Which solvable potential comes closest to the isochrone potential?

In the continuum in three dimensions, H = −½∇² + V(r) (ħ = 1, unit mass), with V(r) = −1/(1 + √(1 + r²)). With n radial nodes, bound the levels (n = 0, ℓ = 3), (n = 1, ℓ = 2), (n = 2, ℓ = 1) and (n = 0, ℓ = 6) by pointwise comparison with solvable potentials. Errors, in brackets, are relative to the binding energy.

Bounds are rounded outwards (lower ones down, upper ones up). Errors and the gap come from the printed numbers.

Let U be V plus the centrifugal term. If U − W ≥ c everywhere, min–max puts each level above c plus W's level, and U − W ≤ c puts it below. Each c is proved in interval arithmetic, for rounded parameters. Only some of the forms tried are listed. On each side the last is the best, leaving aside any that barely improves on a simpler one. Errors are measured from the middle of the node count's interval.

For n = 0, ℓ = 3, U = −1/(1 + √(1 + r²)) + 6/r², and a validated node count gives −0.0274822 < E < −0.0274821.
- The Coulomb form, W = ½[s(s − 1)/r² − b/r], has the level ½[−b²/(2n + 2s)²]. With s = 4 and b = 1.79: W = 6/r² − 0.895/r and U − W ≥ −0.002834, tightest at r ≈ 18. Adding ½[−(1.79/8)²] ≈ −0.025032 gives E ≥ −0.02787 (1.4%).
- The Pöschl–Teller form, W = ½[α²s(s − 1)/sinh²(αr) − α²b(b + 1) sech²(αr)], has the level ½[−α²(b − s − 2n)²] if b > s + 2n. With α = 0.055, s = 2.84 and b = 4.95: W = 0.00790372/sinh²(0.055r) − 0.04454690625 sech²(0.055r) and U − W ≥ −0.021092, tightest at r ≈ 12 and 24. Adding ½[−(0.055·2.11)²] ≈ −0.006734 gives E ≥ −0.02783 (1.3%).
- From below, the search found no gain from moving s away from 4 in the Coulomb form.
- The oscillator form, W = ½[s(s − 1)/r² + b²r²], has the level ½[b(4n + 2s + 1)]. With s = 4 and b = 0.00921: W = 6/r² + 0.00004241205r² and U − W ≤ −0.06396, tightest at r ≈ 22. Adding ½[0.00921·9] ≈ 0.04145 gives E ≤ −0.0225 (18%).
- Pöschl–Teller, with α = 0.04, s = 4 and b = 9.51: W = 0.0096/sinh²(0.04r) − 0.07996008 sech²(0.04r) and U − W ≤ 0.00003, tightest at r ≈ 19 and ∞. Adding ½[−(0.04·5.51)²] ≈ −0.02429 gives E ≤ −0.0242 (12%).
- Kratzer, with s = 4.26 and b = 2: W = 6.9438/r² − 1/r and U − W ≤ 0.0001055, tightest at r ≈ 13. Adding ½[−(2/8.52)²] ≈ −0.0275519 gives E ≤ −0.027446 (0.13%).
The gap is 1.4%. This is how far the two best curves lie from U:
r | 9.1 | 14 | 20 | 27 | 36
probability inside r | 2% | 17% | 53% | 85% | 98%
Pöschl–Teller, below | 0.001045 | 0.000118 | 0.000100 | 0.000101 | 0.001349
Kratzer, above | 0.000088 | 0.000001 | 0.000027 | 0.000054 | 0.000073

For n = 1, ℓ = 2, U = −1/(1 + √(1 + r²)) + 3/r², and a validated node count gives −0.0264221 < E < −0.0264220.
- Coulomb, with s = 3 and b = 1.79: W = 3/r² − 0.895/r and U − W ≥ −0.00284, tightest at r ≈ 18. Adding ½[−(1.79/8)²] ≈ −0.02503 gives E ≥ −0.0279 (5.6%).
- Pöschl–Teller, with α = 0.063, s = 1.97 and b = 5.44: W = 0.00379218105/sinh²(0.063r) − 0.0695241792 sech²(0.063r) and U − W ≥ −0.02345, tightest at r ≈ 6.8 and 27. Adding ½[−(0.063·1.47)²] ≈ −0.00429 gives E ≥ −0.0278 (5.2%).
- Pöschl–Teller, with α = 0.03, s = 3 and b = 11.4: W = 0.0027/sinh²(0.03r) − 0.063612 sech²(0.03r) and U − W ≤ 0.00033, tightest at r ≈ 25 and ∞. Adding ½[−(0.03·6.4)²] ≈ −0.01843 gives E ≤ −0.0181 (31%).
- Kratzer, with s = 3.34 and b = 1.99: W = 3.9078/r² − 0.995/r and U − W ≤ 0, tightest at r = ∞. Adding ½[−(1.99/8.68)²] ≈ −0.026281 gives E ≤ −0.02628 (0.54%).
- The trigonometric Rosen–Morse form, W = ½[s(s − 1)α²/sin²(αr) − bα cot(αr)], has the level ½[−b²/(2n + 2s)² + α²(n + s)²] inside a wall at π/α. With α = 0.0061, s = 3.31 and b = 1.96: W = 0.0001422556905/sin²(0.0061r) − 0.005978 cot(0.0061r) and U − W ≤ −0.000825, tightest at r ≈ 6.6. Adding ½[0.026291² − (1.96/8.62)²] ≈ −0.0255048 gives E ≤ −0.026329 (0.35%).

For n = 2, ℓ = 1, U = −1/(1 + √(1 + r²)) + 1/r², and a validated node count gives −0.024728 < E < −0.024727.
- Pöschl–Teller, with α = 0.077, s = 1.24 and b = 6.09: W = 0.0008822352/sinh²(0.077r) − 0.12800147745 sech²(0.077r) and U − W ≥ −0.02662, tightest at r ≈ 3.5 and 27. Adding ½[−(0.077·0.85)²] ≈ −0.00214 gives E ≥ −0.0288 (16%).
- Coulomb, with s = 2 and b = 1.79: W = 1/r² − 0.895/r and U − W ≥ −0.00284, tightest at r ≈ 18. Adding ½[−(1.79/8)²] ≈ −0.02503 gives E ≥ −0.0279 (13%).
- Pöschl–Teller, with α = 0.024, s = 2 and b = 12.9: W = 0.000576/sinh²(0.024r) − 0.05164128 sech²(0.024r) and U − W ≤ 0, tightest at r ≈ 32 and ∞. Adding ½[−(0.024·6.9)²] ≈ −0.01371 gives E ≤ −0.0137 (45%).
- Kratzer, with s = 2.51 and b = 1.99: W = 1.89505/r² − 0.995/r and U − W ≤ 0.000057, tightest at r ≈ 9.1. Adding ½[−(1.99/9.02)²] ≈ −0.0243368 gives E ≤ −0.02427 (1.9%).
- Trigonometric Rosen–Morse, with α = 0.0092, s = 2.44 and b = 1.92: W = 0.000148695552/sin²(0.0092r) − 0.008832 cot(0.0092r) and U − W ≤ −0.001948, tightest at r ≈ 30. Adding ½[0.040848² − (1.92/8.88)²] ≈ −0.022540 gives E ≤ −0.02448 (1.0%).

For n = 0, ℓ = 6, U = −1/(1 + √(1 + r²)) + 21/r², and a validated node count gives −0.009779451 < E < −0.009779450.
- Pöschl–Teller, with α = 0.019, s = 4.77 and b = 8.53: W = 0.00324591345/sinh²(0.019r) − 0.01467300745 sech²(0.019r) and U − W ≥ −0.0072723, tightest at r ≈ 37 and 65. Adding ½[−(0.019·3.76)²] ≈ −0.0025518 gives E ≥ −0.009825 (0.47%).
- Coulomb, with s = 7 and b = 1.92: W = 21/r² − 0.96/r and U − W ≥ −0.0004041, tightest at r ≈ 49. Adding ½[−(1.92/14)²] ≈ −0.0094041 gives E ≥ −0.009809 (0.30%).
- Oscillator, with s = 7 and b = 0.00224: W = 21/r² + 0.0000025088r² and U − W ≤ −0.025385, tightest at r ≈ 58. Adding ½[0.00224·15] ≈ 0.016800 gives E ≤ −0.00858 (12%).
- Pöschl–Teller, with α = 0.015, s = 7 and b = 16: W = 0.004725/sinh²(0.015r) − 0.0306 sech²(0.015r) and U − W ≤ 0.000102, tightest at r ≈ 53. Adding ½[−(0.015·9)²] ≈ −0.009113 gives E ≤ −0.00901 (7.9%).
- Kratzer, with s = 7.15 and b = 2: W = 21.98625/r² − 1/r and U − W ≤ 0.000001541, tightest at r ≈ 55. Adding ½[−(2/14.3)²] ≈ −0.009780429 gives E ≤ −0.00977888 (0.0058%).

By these comparisons, the step from (n = 0, ℓ = 3) up to (n = 1, ℓ = 2) is between −0.0004 and 0.0016, which leaves their order open.